Necessary and sufficient conditions for the Woods–Saxon well of radius 4 to bind in two dimensions

In the continuum in two dimensions, H = −∇² − g v(r) (ħ = 1, mass ½), with v(r) = 1/(1 + e^(r − 4)). For angular momenta m = 1, 2, 3, 4, 5, 7 and 12, bound the coupling at which the first bound state appears.

Bounds and their coefficients are rounded outwards (lower bounds down, sufficient couplings up); the bound on q may have an extra margin. The table of lower bounds and the errors come from the printed numbers.

With t = ln r and λ = m, a sector binds exactly when some w(t), which stands for the radial function, has ∫(w′² + λ²w²) dt < g∫q w² dt, where q = r²v. Hölder's inequality and the sharp Sobolev inequality on the line then require g^p I(p) ≥ C(2λ)^(2p−1), with I(p) = ∫q^p dt and C = p^p Γ(p)²/((p − 1)^(p−1) Γ(2p)) (Glaser–Martin–Grosse–Thirring). p = 1 is Bargmann's condition.

I(1) = ∫ r/(1 + e^(r − 4)) dr ≈ 9.62670, so g ≥ 0.20775λ
I(5/4) = ∫ r^(3/2)/(1 + e^(r − 4))^(5/4) dr ≈ 14.0872, so g ≥ 0.31067λ^(6/5)
I(3/2) = ∫ r²/(1 + e^(r − 4))^(3/2) dr ≈ 21.2090, so g ≥ 0.33329λ^(4/3)
I(2) = ∫ r³/(1 + e^(r − 4))² dr ≈ 50.6234, so g ≥ 0.32458λ^(3/2)
I(3) = ∫ r⁵/(1 + e^(r − 4))³ dr ≈ 321.639, so g ≥ 0.28183λ^(5/3)
I(4) = ∫ r⁷/(1 + e^(r − 4))⁴ dr ≈ 2196.14, so g ≥ 0.25065λ^(7/4)
I(6) = ∫ r¹¹/(1 + e^(r − 4))⁶ dr ≈ 113043, so g ≥ 0.21456λ^(11/6)
p → ∞ is Hardy's bound. q peaks at r ≈ 4.00, where dq/dr = 2r/(1 + e^(r − 4)) − r²e^(r − 4)/(1 + e^(r − 4))² vanishes, and q ≤ 8.0001 gives g ≥ 0.12499λ².

The resulting lower bounds on g are:
m | p = 1 | 5/4 | 3/2 | 2 | 3 | 4 | 6 | ∞
1 | 0.207 | 0.310 | 0.3332 | 0.324 | 0.281 | 0.250 | 0.214 | 0.124
2 | 0.415 | 0.713 | 0.839 | 0.918 | 0.894 | 0.843 | 0.764 | 0.499
3 | 0.623 | 1.16 | 1.44 | 1.686 | 1.758 | 1.714 | 1.60 | 1.12
4 | 0.831 | 1.63 | 2.11 | 2.59 | 2.840 | 2.835 | 2.72 | 1.99
5 | 1.03 | 2.14 | 2.84 | 3.62 | 4.120 | 4.190 | 4.101 | 3.12
7 | 1.45 | 3.20 | 4.46 | 6.01 | 7.21 | 7.550 | 7.601 | 6.12
12 | 2.49 | 6.12 | 9.15 | 13.4 | 17.7 | 19.3 | 20.41 | 17.9

Any trial w gives a sufficient coupling, the left side's integral over the right's. Calogero's has a kink at r = R, and the Sobolev optimizers are smooth.
m = 1: min(r/R, R/r) with R = 3.7 gives 2/4.9435, or 0.405. √sech(2 ln(r/3.6)) gives (3π/4)/6.95231, or 0.3390.
m = 2: min(r/R, R/r)² with R = 3.8 gives 4/3.2303, or 1.239. sech(2 ln(r/3.7)) gives (16/3)/5.72401, or 0.9318.
m = 3: min(r/R, R/r)³ with R = 3.9 gives 6/2.3663, or 2.54. sech²(3 ln(r/3.7)/2) gives (48/5)/5.41174, or 1.7740.
m = 4: min(r/R, R/r)⁴ with R = 3.9 gives 8/1.8547, or 4.32. sech²(2 ln(r/3.8)) gives (64/5)/4.46158, or 2.8690.
m = 5: min(r/R, R/r)⁵ with R = 3.9 gives 10/1.5193, or 6.59. sech³(5 ln(r/3.8)/3) gives (128/7)/4.34780, or 4.2058.
m = 7: min(r/R, R/r)⁷ with R = 4 gives 14/1.1109, or 12.61. sech⁵(7 ln(r/3.8)/5) gives (1024/33)/4.05015, or 7.662.
m = 12: min(r/R, R/r)¹² with R = 4 gives 24/0.65994, or 36.4. sech⁸(3 ln(r/3.9)/2) gives (786432/12155)/3.138047, or 20.619.

A validated node count gives the true thresholds, and relative errors are measured from the middle of its interval. The table has them for the better upper bound and for the best finite p above. Its last columns share out the latter's loss, unless that is negligible, between the two inequalities, in the true state (uncertified).
m | between | upper bound's error | p | its error | Hölder's share | Sobolev's
1 | 0.33752 and 0.33753 | 0.44% | 3/2 | 1.3% | 77% | 23%
2 | 0.92805 and 0.92806 | 0.40% | 2 | 1.1% | 74% | 26%
3 | 1.76911 and 1.76912 | 0.28% | 3 | 0.63% | 71% | 29%
4 | 2.86033 and 2.86034 | 0.30% | 3 | 0.71% | 70% | 30%
5 | 4.20161 and 4.20162 | 0.10% | 4 | 0.28% | 74% | 26%
7 | 7.6343 and 7.6344 | 0.36% | 6 | 0.44% | 59% | 41%
12 | 20.5913 and 20.5914 | 0.13% | 6 | 0.88% | 57% | 43%